Ground-state bootstrap of a double well coupled to a harmonic mode

On the whole of ℝ², with ħ = 1, H = 0.125p_x² + 0.5p_y² + V and
  V = 0.25(x² − 1)² + x + 2(y − x/2)².
Bound the ground energy E₀ on both sides.

Bounds, including derived ones, are rounded outwards (lower ones down, upper ones up). Widths and growth factors come from the printed numbers, and keep two significant digits.

Expanded, V = 0.25x⁴ − 2xy + 2y² + x + 0.25. The partial derivatives of V are
  V_x = x³ − 2y + 1
  V_y = −2x + 4y
Stationarity, ⟨[H, O]⟩ = 0, gives
  O = xp_x: ⟨p_x²⟩ = 4⟨x⁴⟩ − 8⟨xy⟩ + 4⟨x⟩
  O = yp_y: ⟨p_y²⟩ = −2⟨xy⟩ + 4⟨y²⟩
  O = p_x: ⟨x³⟩ − 2⟨y⟩ + 1 = 0
  O = p_y: −2⟨x⟩ + 4⟨y⟩ = 0
So E₀ = ⟨ε⟩, with ε = 0.75x⁴ − 4xy + 4y² + 1.5x + 0.25.

Every state has ⟨O†O⟩ ≥ 0, and the ground state also has ⟨O†[H, O]⟩ ≥ 0, as O cannot lower its energy. For O = ∂_x + W, with a polynomial W, these are ⟨P⟩ ≥ 0 and ⟨N⟩ ≥ 0, where
  P = 4xV_x + W² − W_x, N = ½V_xx − 2WV_x + 0.125W_x² + 0.5W_y², and likewise in the other variables, with their own ⟨p²⟩ from above as the first term of P.

From below:
  O = ∂_x + 2.72 + 0.941x − 0.674y − 1.27x²: P₁ = 5.6129x⁴ − 2.39014x³ + 1.71196x²y − 6.023319x² − 9.268468xy + 0.454276y² + 11.65904x − 3.66656y + 6.4574
  O = ∂_y + 0.232 − 0.934x + 1.97y − 0.109x²: P₂ = 0.011881x⁴ + 0.203612x³ − 0.42946x²y + 0.82178x² − 5.67996xy + 7.8809y² − 0.433376x + 0.91408y − 1.916176
  ε − 0.125P₁ − 0.5P₂ = 0.042447x⁴ + 0.1969615x³ + 0.000735x²y + 0.342024875x² − 0.0014615xy + 0.0027655y² + 0.259308x + 0.00128y + 0.400913
This equals 0.327 + vᵀGv, where the positive pivots of G's Gaussian elimination show that it is a sum of squares:
  v = (y, x², x, 1), G = [0.0027655, 0.0003675, −0.00073075, 0.00064; 0.0003675, 0.042447, 0.09848075, 0.054; −0.00073075, 0.09848075, 0.234024875, 0.129654; 0.00064, 0.054, 0.129654, 0.073913], pivots ≈ 0.0028, 0.042, 0.0046, 9.0×10⁻⁴
Hence E₀ ≥ 0.327.

Give weight 1 to x and weight 2 to y and each momentum. Both conditions, for all O up to a total weight, and stationarity, for products of two such O, form a semidefinite program in the moments. Its least and greatest ⟨H⟩ bound E₀, and its duals are checked exactly. The width between the bounds is relative to the zero-point energy, E₀ − min V ≈ 1.51.

constraints | free moments | lower | upper | width | seconds
⟨V⟩ with position moments only | 8 | −1.1823 | none | — | 0.01
weight 2, without ⟨O†[H, O]⟩ ≥ 0 | 6 | 0.3297 | none | — | 0.01
weight 2 (6 operators) | 7 | 0.3297 | 0.64 | 0.21 | 0.04
weight 3 (10 operators) | 15 | 0.33144 | 0.33236 | 6.1×10⁻⁴ | 0.06
weight 4 (20 operators) | 24 | 0.33156110 | 0.33156129 | 1.3×10⁻⁷ | 0.2

Trial states give E₀ ≤ 0.374 (Hartree product) and E₀ ≤ 0.33156115 (44 oscillator states a variable). The bootstrap's upper bound passes the first at weight 3.

With constraints left out at weight 3, each bound's distance from the opposite end of the best interval, [0.33156110, 0.33156115], grows by the factor in brackets:

restriction | lower | upper
momenta appear in no product | 0.33127 (×2.4) | 0.64 (×390)
⟨O†[H, O]⟩ ≥ 0 only to weight 2, stationarity kept | 0.3297 (×15) | 0.64 (×390)
⟨O†O⟩ only to weight 2 | 0.33129 (×2.2) | 0.413 (×100)
no O of weight 3 acts on x | 0.3297 (×15) | 0.64 (×390)
no O of weight 3 acts on y | 0.33138 (×1.5) | 0.3343 (×3.4)

The same constraints bound other means. The further columns are uncertified.

mean of | certified at weight 3 | a loose optimum at weight 2, without ⟨O†[H, O]⟩ ≥ 0 | Hartree product state
x | [−1.1991, −1.1977] | −1.20 | −1.21
y | [−0.59955, −0.59889] | −0.60 | −0.61
x² | [1.57253, 1.57344] | 1.57 | 1.59
y² | [0.62899, 0.62924] | 0.63 | 0.62
xy | [0.76518, 0.76565] | 0.76 | 0.74
x⁴ | [3.2317, 3.2345] | 3.22 | 3.23
p_x² | [2.0131, 2.0166] | 2.00 | 2.15

The covariance of x and y is in [0.0462, 0.0484], so they are correlated. The variance of x is at least 0.134, so the dipole sum rule makes its polarizability at least 16 × 0.134² ≥ 0.287. The harmonic approximation min V + ½Σω, with min V ≈ −1.1823 and ω ≈ 0.992, 2.081, gives 0.3542, which is provably too high.